Li₃H⁹⁺ as a triangle with a tail: a lower bound from the local energy, built term by term

An electron moves around these fixed nuclei, with positions (x, y, z) in bohr:
  1: charge 1 at (0.24, 0, 0)
  2: charge 3 at (−0.63, 0.5, 0)
  3: charge 3 at (−0.63, −0.5, 0)
  4: charge 3 at (1.26, 0, 0)
E is the ground-state energy. In atomic units, without the constant repulsion between the nuclei, H = −∇²/2 + V, where V is the sum over the nuclei of −(charge)/(distance from the nucleus). Write Δ for ∇².
A variational calculation with many Gaussians gives E ≈ −10.902 (computed). The task is to prove a lower bound without a basis set.

Terms that are alike share a coefficient, and are written as sums:
  Σ is over all the nuclei
  Σ_A is over nucleus 1
  Σ_B is over nuclei 2 and 3
  Σ_C is over nucleus 4
  Σ_K is over the pairs (1, 2) and (1, 3), 1.0 apart
  Σ_L is over the pair (1, 4), 1.0 apart
  Σ_M is over the pair (2, 3), 1.0 apart
  Σ_T is over the triple (1, 2, 3)
Inside a sum, a, b and d are the electron's distances from the first, second and third nucleus. So |∇a| = 1 and Δa = 2/a, and c = ∇a·∇b is the cosine of the angle between the directions to the two nuclei. Also r² = x² + y² + z².

The local energy of φ = exp(−S) is
  W = Hφ/φ = V + ΔS/2 − |∇S|²/2.
For any state ψ, integration by parts gives ⟨ψ|H − W|ψ⟩ = ∫|∇ψ − ψ∇φ/φ|²/2 ≥ 0, so E ≥ inf W (Barta's inequality). Here S must be finite inside the region. It may have cusps, but no kink across a surface, which would add a delta function to W. W is concave in the coefficients of S, so optimizing them is a convex problem with one constraint for each configuration, and only a few constraints are active. Adding a multiple of f to S changes W at the rate Δf/2 − ∇S·∇f. It can raise the best bound by at most its coefficient times the sum of these rates, weighted by the active constraints' Lagrange multipliers. Limits are for ε → 0⁺. Where W diverges, the constraint is that its leading coefficient is not negative, and the rates are those of that coefficient. The rates use the printed coefficients. Multipliers and optimized values are only computed. The multipliers add up to 1, apart from those where W diverges, and negligible ones are left out. “Proved” means that W ≥ the bound was verified for all configurations by interval arithmetic on boxes, with 1/r as a coordinate far away, and with each pole bounded through its coefficient. Proved bounds are rounded down, and the gaps and their percentages come from the bounds and E as printed.

Start with S = α Σ_A(a) + β Σ_B(a) + γ Σ_C(a), a product of orbitals on all the nuclei. W's poles at the nuclei must not be negative, so α ≥ 1, β ≥ 3 and γ ≥ 3. But far away all the ∇a are parallel, so |∇S|² tends to at least 100, and the best bound is only −50. S needs each cusp only near its own nucleus.

Each new term comes from a scan of simple ones, with additive constants sized from the variational calculation. Every candidate in turn is added, with all the coefficients roughly optimized, and one is picked by how close its bound comes to the computed E, with a penalty for a long formula. The other candidates shown are sampled afterwards, favouring those that gain, but leaving out any that beat it or nearly tie. Pairs of the candidates shown are tried too, though some may be skipped. A pair is kept only if it looks clearly better than those tried that include the term picked and have no tiny coefficient. The search also tries dropping a term that it added earlier, or changing any additive constant in it. These tries are reported only when they are adopted.

Round 1. About 300 candidates are tried for a term δf, including these:
  f = ln(Σ_A(exp(−1.5a)) + 5 Σ_B(exp(−1.5a)) + Σ_C(exp(−1.5a))).
  f = Σ_L(ln(0.5 + (a − b)²)), Δf = Σ_L(4(a − b)/(a(0.5 + (a − b)²)) − 4(a − b)/(b(0.5 + (a − b)²)) + 4(1 − c)/(0.5 + (a − b)²) + 8(a − b)²(c − 1)/(0.5 + (a − b)²)²).
  f = Σ_L(ln(0.2 + (a − b)²)), Δf = Σ_L(4(a − b)/(a(0.2 + (a − b)²)) − 4(a − b)/(b(0.2 + (a − b)²)) + 4(1 − c)/(0.2 + (a − b)²) + 8(a − b)²(c − 1)/(0.2 + (a − b)²)²).
  f = (x³ − 3xy²)/(0.2 + r²)³, Δf = −54x³/(0.2 + r²)⁴ + 162xy²/(0.2 + r²)⁴ + 48r²x³/(0.2 + r²)⁵ − 144r²xy²/(0.2 + r²)⁵.
  f = Σ_K((a − b)²/(a + b)²), Δf = Σ_K(4(a − b)/(a(a + b)²) − 4(a − b)/(b(a + b)²) + 4(1 − c)/(a + b)² − 4(a − b)²/(a(a + b)³) − 4(a − b)²/(b(a + b)³) + 12(1 + c)(a − b)²/(a + b)⁴).
  f = Σ_M(1/(a + b)), Δf = Σ_M(−2/(a(a + b)²) − 2/(b(a + b)²) + 4(1 + c)/(a + b)³).
  f = Σ_L(ln(0.2 + ab)), Δf = Σ_L(2a/(b(0.2 + ab)) + 2b/(a(0.2 + ab)) + 2c/(0.2 + ab) − a²/(0.2 + ab)² − b²/(0.2 + ab)² − 2abc/(0.2 + ab)²).
With all the coefficients optimized again:
  f | best δ | bound
  ln(Σ_A(exp(−1.5a)) + 5 Σ_B(exp(−1.5a)) + Σ_C(exp(−1.5a))) | −3.2 | −11.4
  Σ_L(ln(0.5 + (a − b)²)) | −1.2 | −26.4
  Σ_L(ln(0.2 + (a − b)²)) | −0.73 | −29.8
  (x³ − 3xy²)/(0.2 + r²)³ | no gain (meaning under about 1% of what is left to gain)
  Σ_K((a − b)²/(a + b)²) | −0.63 | −15.9
  Σ_M(1/(a + b)) | −0.54 | −40.3
  Σ_L(ln(0.2 + ab)) | 2.2 | −25.0
Keep ln(Σ_A(exp(−1.5a)) + 5 Σ_B(exp(−1.5a)) + Σ_C(exp(−1.5a))), so that S = α Σ_A(a) + β Σ_B(a) + γ Σ_C(a) + δ ln(Σ_A(exp(−1.5a)) + 5 Σ_B(exp(−1.5a)) + Σ_C(exp(−1.5a))).
With δ = −3.25, γ = 0.25, β = −0.44 and α = −0.22, E ≥ −11.4 is proved, which leaves a gap of 0.50 to the computed E.
At the optimum, the active constraints are:
  (1) (−0.86, 0.42, 0.27), 0.36 from nucleus 2: multiplier 0.61
  (2) (−0.23, 0, 0.02), 0.47 from nucleus 1: multiplier 0.32
  (3) (1.23, 0, 0.08), 0.085 from nucleus 4: multiplier 0.07

Round 2. About 300 candidates are tried for a term ηf, including these:
  f = Σ_A(1/(0.2 + a²)), Δf = Σ_A(8a²/(0.2 + a²)³ − 6/(0.2 + a²)²).
  f = Σ_L(ln(0.5 + (a − b)²)).
  f = Σ_A(1/(0.5 + a²)), Δf = Σ_A(8a²/(0.5 + a²)³ − 6/(0.5 + a²)²).
  f = Σ_K((a − b)³), Δf = Σ_K(−6a²/b + 30a + 6b²/a − 30b − 12ac + 12bc).
  f = Σ_B(√(0.2 + a²)), Δf = Σ_B(3/√(0.2 + a²) − a²/((0.2 + a²)√(0.2 + a²))).
With all the coefficients optimized again:
  f | rates at (1), (2), (3) | weighted sum | best η | bound
  Σ_A(1/(0.2 + a²)) | 2.6, −12, 0.78 | −2.2 | −0.025 | −11.35
  Σ_L(ln(0.5 + (a − b)²)) | −0.33, −1.9, −12 | −1.6 | −0.17 | −11.19
  Σ_A(1/(0.5 + a²)) | 1.7, −5.9, 0.19 | −0.84 | −0.053 | −11.35
  Σ_K((a − b)³) | −1.0, −2.8, 1.6 | −1.4 | −0.013 | −11.37
  Σ_B(√(0.2 + a²)) | −0.032, 1.5, 0.50 | 0.50 | 0.39 | −11.23
Keep Σ_L(ln(0.5 + (a − b)²)), so that S = α Σ_A(a) + β Σ_B(a) + γ Σ_C(a) + δ ln(Σ_A(exp(−1.5a)) + 5 Σ_B(exp(−1.5a)) + Σ_C(exp(−1.5a))) + η Σ_L(ln(0.5 + (a − b)²)).
With η = −0.17, δ = −2.8, γ = 0.39, β = −0.16 and α = −0.36, E ≥ −11.21 is proved, which leaves a gap of 0.31.

Round 3. About 300 candidates are tried for a term ζf, including these:
  f = y²/(0.2 + r²), Δf = 2/(0.2 + r²) − 14y²/(0.2 + r²)² + 8r²y²/(0.2 + r²)³.
  f = Σ_M(1/(a + b)).
  f = Σ_T(1/(a + b + d)).
  f = ln(0.03 Σ_A(exp(−3a)) + Σ_B(exp(−3a)) + Σ_C(exp(−3a))).
  f = ln(Σ(exp(−2.5a))), for which, with m for the sum, ∇m = Σ((−2.5 exp(−2.5a))∇a), Δm = Σ((6.25 − 5/a) exp(−2.5a)) and Δf = Δm/m − |∇m|²/m².
  f = x²y²/(0.5 + r²)², Δf = 2x²/(0.5 + r²)² + 2y²/(0.5 + r²)² − 44x²y²/(0.5 + r²)³ + 24r²x²y²/(0.5 + r²)⁴.
  f = Σ_L(a/(a + b)), Δf = Σ_L(2/(a(a + b)) − 2(2 + c)/(a + b)² − 2a/(b(a + b)²) + 4a(1 + c)/(a + b)³).
With all the coefficients optimized again:
  f | best ζ | bound
  y²/(0.2 + r²) | no gain
  Σ_M(1/(a + b)) | 0.12 | −11.094
  Σ_T(1/(a + b + d)) | 0.17 | −11.163
  ln(0.03 Σ_A(exp(−3a)) + Σ_B(exp(−3a)) + Σ_C(exp(−3a))) | −0.082 | −11.164
  ln(Σ(exp(−2.5a))) | no gain
  x²y²/(0.5 + r²)² | −0.25 | −11.160
  Σ_L(a/(a + b)) | −0.24 | −11.183
Keep Σ_M(1/(a + b)), so that S = α Σ_A(a) + β Σ_B(a) + γ Σ_C(a) + δ ln(Σ_A(exp(−1.5a)) + 5 Σ_B(exp(−1.5a)) + Σ_C(exp(−1.5a))) + η Σ_L(ln(0.5 + (a − b)²)) + ζ Σ_M(1/(a + b)).
With ζ = 0.12, η = −0.16, δ = −2.85, γ = 0.4, β = −0.12 and α = −0.36, E ≥ −11.104 is proved, which leaves a gap of 0.20.
At the optimum, the active constraints are:
  (1) (−0.7, 0.53, 0.35), 0.36 from nucleus 2: multiplier 0.57
  (2) (−0.19, 0, 0), 0.43 from nucleus 1: multiplier 0.18
  (3) (−0.68, 0.35, 0), 0.16 from nucleus 2: multiplier 0.15
  (4) (0.67, 0, 0), 0.43 from nucleus 1: multiplier 0.07
  (5) (1.4, 0, 0.11), 0.18 from nucleus 4: multiplier 0.03

Round 4. About 290 candidates are tried for a term κf, including these:
  f = Σ_C(1/(0.5 + a²)), Δf = Σ_C(8a²/(0.5 + a²)³ − 6/(0.5 + a²)²).
  f = ln(Σ(a)), for which, with m for the sum, ∇m = Σ((1)∇a), Δm = Σ(2/a) and Δf = Δm/m − |∇m|²/m².
  f = ln(Σ(1/(0.2 + a)²)), for which, with m for the sum, ∇m = Σ((−2/(0.2 + a)³)∇a), Δm = Σ(6/(0.2 + a)⁴ − 4/(a(0.2 + a)³)) and Δf = Δm/m − |∇m|²/m².
  f = y²/√(0.05 + r²), Δf = −7y²/((0.05 + r²)√(0.05 + r²)) + 3r²y²/((0.05 + r²)²√(0.05 + r²)) + 2/√(0.05 + r²).
  f = Σ_M((a − b)⁴), Δf = Σ_M(8(a − b)³/a − 8(a − b)³/b + 24(1 − c)(a − b)²).
  f = x/(0.2 + r²), Δf = 8r²x/(0.2 + r²)³ − 10x/(0.2 + r²)².
  f = Σ_T(ln(a² + b² + d²)).
With all the coefficients optimized again:
  f | rates at (1), (2), (3), (4), (5) | weighted sum | best κ | bound
  Σ_C(1/(0.5 + a²)) | 0.33, −0.60, 0.20, −4.6, −4.9 | −0.36 | −0.038 | −11.087
  ln(Σ(a)) | −1.14, 2.17, 1.68, 0.493, −1.45 | −0.016 | no gain
  ln(Σ(1/(0.2 + a)²)) | 5.3, −1.1, −10, 1.5, −0.71 | 1.4 | 0.0075 | −11.087
  y²/√(0.05 + r²) | −0.12, 3.4, 2.3, 1.4, 0.70 | 1.0 | 0.022 | −11.081
  Σ_M((a − b)⁴) | 2.8, 0, 9.2, 0, 0 | 3.0 | 0.019 | −11.063
  x/(0.2 + r²) | −0.86, 11, 3.3, −2.6, 0.97 | 1.8 | no gain
  Σ_T(ln(a² + b² + d²)) | −2.5, 6.8, 4.5, −1.4, −3.3 | 0.28 | no gain
Keep Σ_M((a − b)⁴), so that S = α Σ_A(a) + β Σ_B(a) + γ Σ_C(a) + δ ln(Σ_A(exp(−1.5a)) + 5 Σ_B(exp(−1.5a)) + Σ_C(exp(−1.5a))) + η Σ_L(ln(0.5 + (a − b)²)) + ζ Σ_M(1/(a + b)) + κ Σ_M((a − b)⁴).
With κ = 0.02, ζ = 0.12, η = −0.15, δ = −2.9, γ = 0.36, β = −0.18 and α = −0.31, E ≥ −11.07 is proved, which leaves a gap of 0.17.
At the optimum, the active constraints are:
  (1) (−0.19, 0, 0.41), 0.59 from nucleus 1: multiplier 0.557
  (2) (−0.81, 0.68, 0), 0.25 from nucleus 2: multiplier 0.26
  (3) (−0.68, 0.35, 0), 0.16 from nucleus 2: multiplier 0.17
  (4) (0.67, 0, 0), 0.43 from nucleus 1: multiplier 0.01
  (5) (1.37, 0, 0.13), 0.17 from nucleus 4: multiplier 0.003

Round 5. About 290 candidates are tried for a term νf, including these:
  f = Σ_M(ln(0.5 + ab)), Δf = Σ_M(2a/(b(0.5 + ab)) + 2b/(a(0.5 + ab)) + 2c/(0.5 + ab) − a²/(0.5 + ab)² − b²/(0.5 + ab)² − 2abc/(0.5 + ab)²).
  f = Σ_L(ab/(a + b)), Δf = Σ_L(2a/(b(a + b)) + 2b/(a(a + b)) + 2c/(a + b) − 2a(2 + c)/(a + b)² − 2b(2 + c)/(a + b)² + 4ab(1 + c)/(a + b)³).
  f = Σ_T(ln(a + b + d)).
  f = ln(Σ_A(exp(−6a)) + 0.1 Σ_B(exp(−6a)) + Σ_C(exp(−6a))).
  f = y²/(0.5 + r²)², Δf = 2/(0.5 + r²)² − 28y²/(0.5 + r²)³ + 24r²y²/(0.5 + r²)⁴.
  f = Σ_L((a − b)³), Δf = Σ_L(−6a²/b + 30a + 6b²/a − 30b − 12ac + 12bc).
  f = ln(Σ(exp(−1.5a))), for which, with m for the sum, ∇m = Σ((−1.5 exp(−1.5a))∇a), Δm = Σ((2.25 − 3/a) exp(−1.5a)) and Δf = Δm/m − |∇m|²/m².
With all the coefficients optimized again:
  f | rates at (1), (2), (3), (4), (5) | weighted sum | best ν | bound
  Σ_M(ln(0.5 + ab)) | −1.16, −1.06, 4.42, −1.24, −2.35 | −0.19 | −0.046 | −11.057
  Σ_L(ab/(a + b)) | 0.609, −1.54, 0.160, −0.165, 1.15 | −0.032 | −0.12 | −11.059
  Σ_T(ln(a + b + d)) | −0.28, −2.4, 3.6, −0.73, −1.5 | −0.18 | −0.036 | −11.058
  ln(Σ_A(exp(−6a)) + 0.1 Σ_B(exp(−6a)) + Σ_C(exp(−6a))) | −4.4, −0.36, −21, 6.0, −13 | −6.1 | −0.0042 | −11.042
  y²/(0.5 + r²)² | 2.0, −0.0079, 1.2, 1.1, 0.17 | 1.3 | 0.035 | −11.031
  Σ_L((a − b)³) | −1.0, −0.32, 2.5, −2.1, −11 | −0.27 | −0.011 | −11.061
  ln(Σ(exp(−1.5a))) | 0.37, 1.3, −3.9, −0.89, −1.4 | −0.13 | −0.11 | −11.053
Keep y²/(0.5 + r²)², so that S = α Σ_A(a) + β Σ_B(a) + γ Σ_C(a) + δ ln(Σ_A(exp(−1.5a)) + 5 Σ_B(exp(−1.5a)) + Σ_C(exp(−1.5a))) + η Σ_L(ln(0.5 + (a − b)²)) + ζ Σ_M(1/(a + b)) + κ Σ_M((a − b)⁴) + νy²/(0.5 + r²)².
With ν = 0.04, κ = 0.022, ζ = 0.12, η = −0.18, δ = −2.96, γ = 0.42, β = −0.22 and α = −0.37, E ≥ −11.036 is proved, which leaves a gap of 0.13.
At the optimum, the active constraints are:
  (1) (−0.3, 0.33, 0.34), 0.50 from nucleus 2: multiplier 0.477
  (2) (−0.77, 0.73, 0), 0.27 from nucleus 2: multiplier 0.31
  (3) (−0.65, 0.3, 0), 0.20 from nucleus 2: multiplier 0.21
  (4) (0.68, 0, 0), 0.44 from nucleus 1: multiplier 0.003

Round 6. About 290 candidates are tried for a term τf, including these:
  f = Σ_M(ln(a² + b²)), Δf = Σ_M(12/(a² + b²) − 4a²/(a² + b²)² − 4b²/(a² + b²)² − 8abc/(a² + b²)²).
  f = Σ_M(ln(a + b)), Δf = Σ_M(2/(a(a + b)) + 2/(b(a + b)) − 2(1 + c)/(a + b)²).
  f = Σ_K(ab/(0.1 + a + b)), Δf = Σ_K(2a/(b(0.1 + a + b)) + 2b/(a(0.1 + a + b)) + 2c/(0.1 + a + b) − 2a(2 + c)/(0.1 + a + b)² − 2b(2 + c)/(0.1 + a + b)² + 4ab(1 + c)/(0.1 + a + b)³).
  f = Σ_L((a − b)³).
  f = Σ_K((a − b)²), Δf = Σ_K(12 − 4a/b − 4b/a − 4c).
  f = ln(Σ(1/(2 + a))), for which, with m for the sum, ∇m = Σ((−1/(2 + a)²)∇a), Δm = Σ(2/(2 + a)³ − 2/(a(2 + a)²)) and Δf = Δm/m − |∇m|²/m².
One more from the sample is left out, because its weighted sum of rates is unreliable.
With all the coefficients optimized again:
  f | rates at (1), (2), (3), (4) | weighted sum | best τ | bound
  Σ_M(ln(a² + b²)) | −1.33, −4.72, 10.1, −1.38 | 0.019 | no gain
  Σ_M(ln(a + b)) | −1.1, −2.7, 6.1, −0.72 | −0.083 | −0.30 | −11.005
  Σ_K(ab/(0.1 + a + b)) | −0.25, −1.8, 2.4, 0.48 | −0.17 | −0.11 | −11.018
  Σ_L((a − b)³) | −0.92, −0.82, 2.4, −1.8 | −0.19 | −0.035 | −11.025
  Σ_K((a − b)²) | 3.9, −4.2, −0.030, −5.4 | 0.54 | 0.010 | −11.028
  ln(Σ(1/(2 + a))) | −0.029, 0.59, −0.71, −0.24 | 0.019 | 1.6 | −11.002
Keep ln(Σ(1/(2 + a))), so that S = α Σ_A(a) + β Σ_B(a) + γ Σ_C(a) + δ ln(Σ_A(exp(−1.5a)) + 5 Σ_B(exp(−1.5a)) + Σ_C(exp(−1.5a))) + η Σ_L(ln(0.5 + (a − b)²)) + ζ Σ_M(1/(a + b)) + κ Σ_M((a − b)⁴) + νy²/(0.5 + r²)² + τ ln(Σ(1/(2 + a))).
With τ = 1.6, ν = 0.046, κ = 0.032, ζ = 0.1, η = −0.144, δ = −3.183, γ = 0.41, β = −0.225 and α = −0.15, E ≥ −11.006 is proved, which leaves a gap of 0.10.

In all, S = −0.15 Σ_A(a) − 0.225 Σ_B(a) + 0.41 Σ_C(a) − 3.183 ln(Σ_A(exp(−1.5a)) + 5 Σ_B(exp(−1.5a)) + Σ_C(exp(−1.5a))) − 0.144 Σ_L(ln(0.5 + (a − b)²)) + 0.1 Σ_M(1/(a + b)) + 0.032 Σ_M((a − b)⁴) + 0.046y²/(0.5 + r²)² + 1.6 ln(Σ(1/(2 + a)))
gives E ≥ −11.006. The gap is 0.95% of the binding energy, −E.